Quantum Max Cut on a graph with 7 vertices and 13 edges

On 7 qubits, hᵢⱼ = (1 − SWAPᵢⱼ)/2 projects on a singlet. Bound the top eigenvalue λ of Σ hᵢⱼ over the 13 edges 1–2, 1–6, 2–3, 2–5, 2–7, 3–4, 3–6, 4–5, 4–6, 4–7, 5–6, 5–7, 6–7.

Bounds are rounded outwards (lower ones down, upper ones up). Percentages come from the printed bounds, and the share of λ that the matching achieves is rounded down.

Any state's score bounds λ from below. A maximum cut, {1,3,5,7} | {2,4,6}, misses 4–6, 5–7, and scores 11/2 as a product state. Singlets on the matching 2–7, 3–4, 5–6 leave 1/4 on the other edges, and score 3 + 10/4 = 5.5.

From above, a star of d edges has Σh ≤ (d+1)/2, so the positive parts of 2⟨h⟩ − 1 form a fractional matching. Its dual, yᵢ + yⱼ ≥ 1 with y = 1/2 on every vertex, gives λ ≤ (13 + 3.5)/2 = 8.25.

Squares of Hermitian operators are nonnegative, and expand by h² = h and {hᵢⱼ, hᵢₖ} = (hᵢⱼ + hᵢₖ − hⱼₖ)/2.
  (3 − 2(h₁₂ + h₁₆))² = 9 − 6(h₁₂ + h₁₆) − 2h₂₆, weight 17
  (7 − 3(h₁₂ + h₂₃ + h₂₅ + h₂₇))² = 49 − 19.5(h₁₂ + h₂₃ + h₂₅ + h₂₇) − 4.5(h₁₃ + h₁₅ + h₁₇ + h₃₅ + h₃₇ + h₅₇), weight 22
  (8 − 4h₁₂ − 3(h₂₃ + h₂₅ + h₂₇))² = 64 − 30h₁₂ − 24(h₂₃ + h₂₅ + h₂₇) − 6(h₁₃ + h₁₅ + h₁₇) − 4.5(h₃₅ + h₃₇ + h₅₇), weight 14
  (8 − 4h₂₃ − 5h₃₄ − 3h₃₆)² = 64 − 32h₂₃ − 37.5h₃₄ − 25.5h₃₆ − 10h₂₄ − 6h₂₆ − 7.5h₄₆, weight 6
  (2 − (h₃₄ + h₄₅ + h₄₆ + h₄₇))² = 4 − 1.5(h₃₄ + h₄₅ + h₄₆ + h₄₇) − 0.5(h₃₅ + h₃₆ + h₃₇ + h₅₆ + h₅₇ + h₆₇), weight 469
  (10 − 5h₁₆ − 3h₃₆ − h₄₆ − 4(h₅₆ + h₆₇))² = 100 − 45h₁₆ − 30h₃₆ − 11h₄₆ − 38(h₅₆ + h₆₇) − 7.5h₁₃ − 2.5h₁₄ − 10(h₁₅ + h₁₇) − 1.5h₃₄ − 6(h₃₅ + h₃₇) − 2(h₄₅ + h₄₇) − 8h₅₇, weight 19
  (3 − 2(h₂₅ + h₂₇ + h₅₇))² = 9 − 6(h₂₅ + h₂₇ + h₅₇), weight 32
  (3 − 2(h₄₅ + h₄₇ + h₅₇))² = 9 − 6(h₄₅ + h₄₇ + h₅₇), weight 36
The weighted sum is ≥ 0, with constant 17×9 + 22×49 + 14×64 + 6×64 + 469×4 + 19×100 + 32×9 + 36×9 = 6899. Dropping non-edges, each coefficient of −h should reach 957:
  1–2: 17×6 + 22×19.5 + 14×30 = 951, short by 6
  1–6: 17×6 + 19×45 = 957
  2–3: 22×19.5 + 14×24 + 6×32 = 957
  2–5, 2–7: 22×19.5 + 14×24 + 32×6 = 957
  3–4: 6×37.5 + 469×1.5 + 19×1.5 = 957
  3–6: 6×25.5 + 469×0.5 + 19×30 = 957.5
  4–5, 4–7: 469×1.5 + 19×2 + 36×6 = 957.5
  4–6: 6×7.5 + 469×1.5 + 19×11 = 957.5
  5–6, 6–7: 469×0.5 + 19×38 = 956.5, short by 0.5 each
  5–7: 22×4.5 + 14×4.5 + 469×0.5 + 19×8 + 32×6 + 36×6 = 956.5, short by 0.5
Since h ≤ 1, λ ≤ (6899 + 7.5)/957 < 7.2169.

Diagonalization certifies 6.97174 ≤ λ ≤ 6.97175. Measured from the lower end, the stars are 18% off and these squares 3.5%. At level k of a hierarchy, a semidefinite program finds the best sum of squares of degree-k polynomials in Paulis or swaps:
  Pauli level 1 (16 moments): λ ≤ 10.0001, 43% off
  swap level 1 (81 moments): λ ≤ 6.97175, <0.001% off
  Pauli level 2 (81 moments): λ ≤ 6.97175, <0.001% off
  swap level 2 (141 moments, 0.8 s): λ ≤ 6.97175, <0.001% off

Total spin 7/2 scores 0. For each lower total spin S, the top eigenvalue, and its bound from swap level 1 with ⟨hS²⟩ = S(S+1)⟨h⟩ imposed:
  S = 5/2, irrep [6,1], dimension 7 − 1 = 6: x/2 ≈ 3.352, where x⁴ − 18x³ + 115x² − 304x + 273 = 0; bound 3.353
  S = 3/2, irrep [5,2], dimension 21 − 7 = 14: 5.687; bound 5.688
  S = 1/2, irrep [4,3], dimension 35 − 21 = 14: x/2 ≈ 6.972, where x⁴ − 42x³ + 651x² − 4416x + 11065 = 0; bound 6.972
Only S = 1/2 has a bound reaching λ.

By the printed squares alone, the matching achieves 5.5/7.2169 ≥ 76.2% of λ.